Ground state of 28 particles with the Coulomb repulsion 1/r on a prolate spheroid

28 identical classical particles lie on the spheroid ρ² + (z/2)² = 1 (ρ is the distance from the z axis). Each of the 378 pairs adds v = 1/r, with r the straight-line distance. Enclose the lowest energy E₀ over all configurations.

Bounds are rounded outwards (lower ones down, upper ones up). Gaps come from the printed bounds.

The tangent in r² at r = 2.88 gives v ≥ 0.52083 − 0.020932r² (rounded outwards). All points lie in a ball of squared radius 4, so Σ_pairs r² ≤ 3136, and E₀ ≥ 131. A regular 28-gon at ρ = 1 has the distances 0.224, 0.445, 0.661, 0.868, 1.064, 1.247, 1.414, 1.564, 1.693, 1.802, 1.888, 1.95, 1.987, 2. Unrounded, they give v = 4.47, 2.25, 1.51, 1.15, 0.940, 0.802, 0.707, 0.640, 0.591, 0.555, 0.530, 0.513, 0.503, 0.500, so E₀ ≤ 432.

The best of 600 numerical descents (point group C2), with its particles grouped by place on the meridian, and with distances and energies from the unrounded positions:
particles | ρ | z | azimuths φ (°) | nearest r | Σv within
1 | 0.144 | 1.979 | 146 | 0.63 | 0
4 | 0.47 to 0.65 | 1.51 to 1.77 | 0 88 188 265 | 0.63 to 0.73 | 6.705
4 | 0.82 to 0.89 | 0.91 to 1.14 | 28 136 248 313 | 0.84 to 0.9 | 4.654
2 | 0.956 | 0.588 | 80 192 | 0.93 | 0.633
1 | 0.981 | 0.387 | 347 | 0.929 | 0
4 | 0.998 | −0.16 to 0.16 | 37 130 237 290 | 0.94 | 3.998
1 | 0.981 | −0.387 | 180 | 0.929 | 0
2 | 0.956 | −0.588 | 87 335 | 0.93 | 0.633
4 | 0.82 to 0.89 | −1.14 to −0.91 | 31 139 214 279 | 0.84 to 0.9 | 4.654
4 | 0.47 to 0.65 | −1.77 to −1.51 | 79 167 262 339 | 0.63 to 0.73 | 6.705
1 | 0.144 | −1.979 | 21 | 0.63 | 0
Pairs between rows add 206.554. The total, verified and rounded up, gives E₀ ≤ 234.54.

Let K(x, x′) = Σ_m K_m(s, s′) cos m(φ − φ′), s being the place on the meridian. If each K_m is a positive semidefinite form in a few functions of s, then Σ_ij K, with i = j included, is a sum of squares. Subtracting it and sharing the one-body terms among the pairs gives E₀ ≥ 378 min [v − 2K(x, x′) + W(x) + W(x′)] with W = −K(x, x)/27. With functions adapted to the trial configuration above, a semidefinite program picks K at sampled positions, and the minimum is then bounded rigorously on small cells that cover all positions. Its dual, the relaxed optimum, is a pair distribution that no configuration need have. The table gives its (uncertified) particle count and mean z in zones cut midway between the rows above, omitting zones with under 0.01 and merging neighbours whose means nearly coincide. Gaps are relative to 28a|v′(a)| = 33.3, with a = 0.841 the median nearest distance.
functions for m = 0, 1, … | relaxed optimum | lower bound | gap | seconds
6 3 2 | 0.94 at 1.96, 5.52 at 1.72, 0.21 at 0.89, 5.42 at 0.62, 1.81 at 0.44, 0.07 at ≈0, 7.34 at −0.56, 0.19 at −0.93, 5.86 at −1.73, 0.64 at −1.98 | 218.2 | 49% | 6.9
8 6 4 2 | 2.29 at 1.99, 2.39 at 1.49, 5.16 at 1.08, 0.59 at 0.67, 0.18 at 0.34, 6.65 at 0.01, 0.35 at −0.34, 0.6 at −0.66, 5.07 at −1.08, 2.45 at −1.49, 2.27 at −2 | 229.98 | 14% | 9.8
11 8 7 5 4 2 | 1.58 at 1.96, 4.28 at 1.54, 3.25 at 0.99, 1.24 at 0.58, 2.31 at 0.41, 2.58 at 0.01, 2.62 at −0.41, 1.06 at −0.61, 3.11 at −0.98, 4.41 at −1.54, 1.56 at −1.96 | 233.61 | 2.8% | 12
13 12 11 10 8 6 5 3 1 | 1.01 at 1.99, 4.36 at 1.6, 3.92 at 0.97, 1.71 at 0.65, 0.77 at 0.39, 4.45 at ≈0, 0.73 at −0.39, 1.76 at −0.64, 3.93 at −0.97, 4.34 at −1.6, 1.02 at −1.99 | 234.24 | 0.90% | 22
13 12 12 11 10 8 7 5 3 1 | 1.02 at 1.99, 4.15 at 1.61, 4.22 at 0.99, 1.66 at 0.62, 0.74 at 0.4, 4.36 at ≈0, 0.85 at −0.4, 1.68 at −0.63, 4.12 at −0.99, 4.18 at −1.61, 1.02 at −1.99 | 234.25 | 0.87% | 18

Of the best kernel's gap of 0.29 (with shares from unrounded values), 19% is the trial's Σ_ij K, led by m = 3 (5%) and m = 2 (4%). Passing from sampled positions to whole cells loses 42%, and the rest is pairs above the minimum.

The number n of particles with |z| < 2 cos(9π/32) ≈ 1.269 is 18 in the trial and 17.01 in the best kernel's relaxed optimum. Adding up the table's zones by their means would give 17.63, but the cut runs through a zone. Once n is fixed, pairs with two, one or no particles there can have separate minima. For n = 18 a new kernel gives 153 × 0.61976 + 180 × 0.61978 + 45 × 0.61956 ≥ 234.26. One more kernel is made for n = 0 to 17 together and one for n = 19 to 28 together (45 s in all), and each n takes the best bound from any kernel, the earlier ones included:
n | E, at least
0 to 5 | 234.25
6 to 19 | 234.26
20 | 234.27
21 | 234.28
22 | 234.29
23 | 234.30
24 | 234.31
25 | 234.32
26 to 27 | 234.33
28 | 234.34
No value of n is ruled out. In all, 234.25 ≤ E₀ ≤ 234.54, a gap of 0.87% against the tangent's 311%.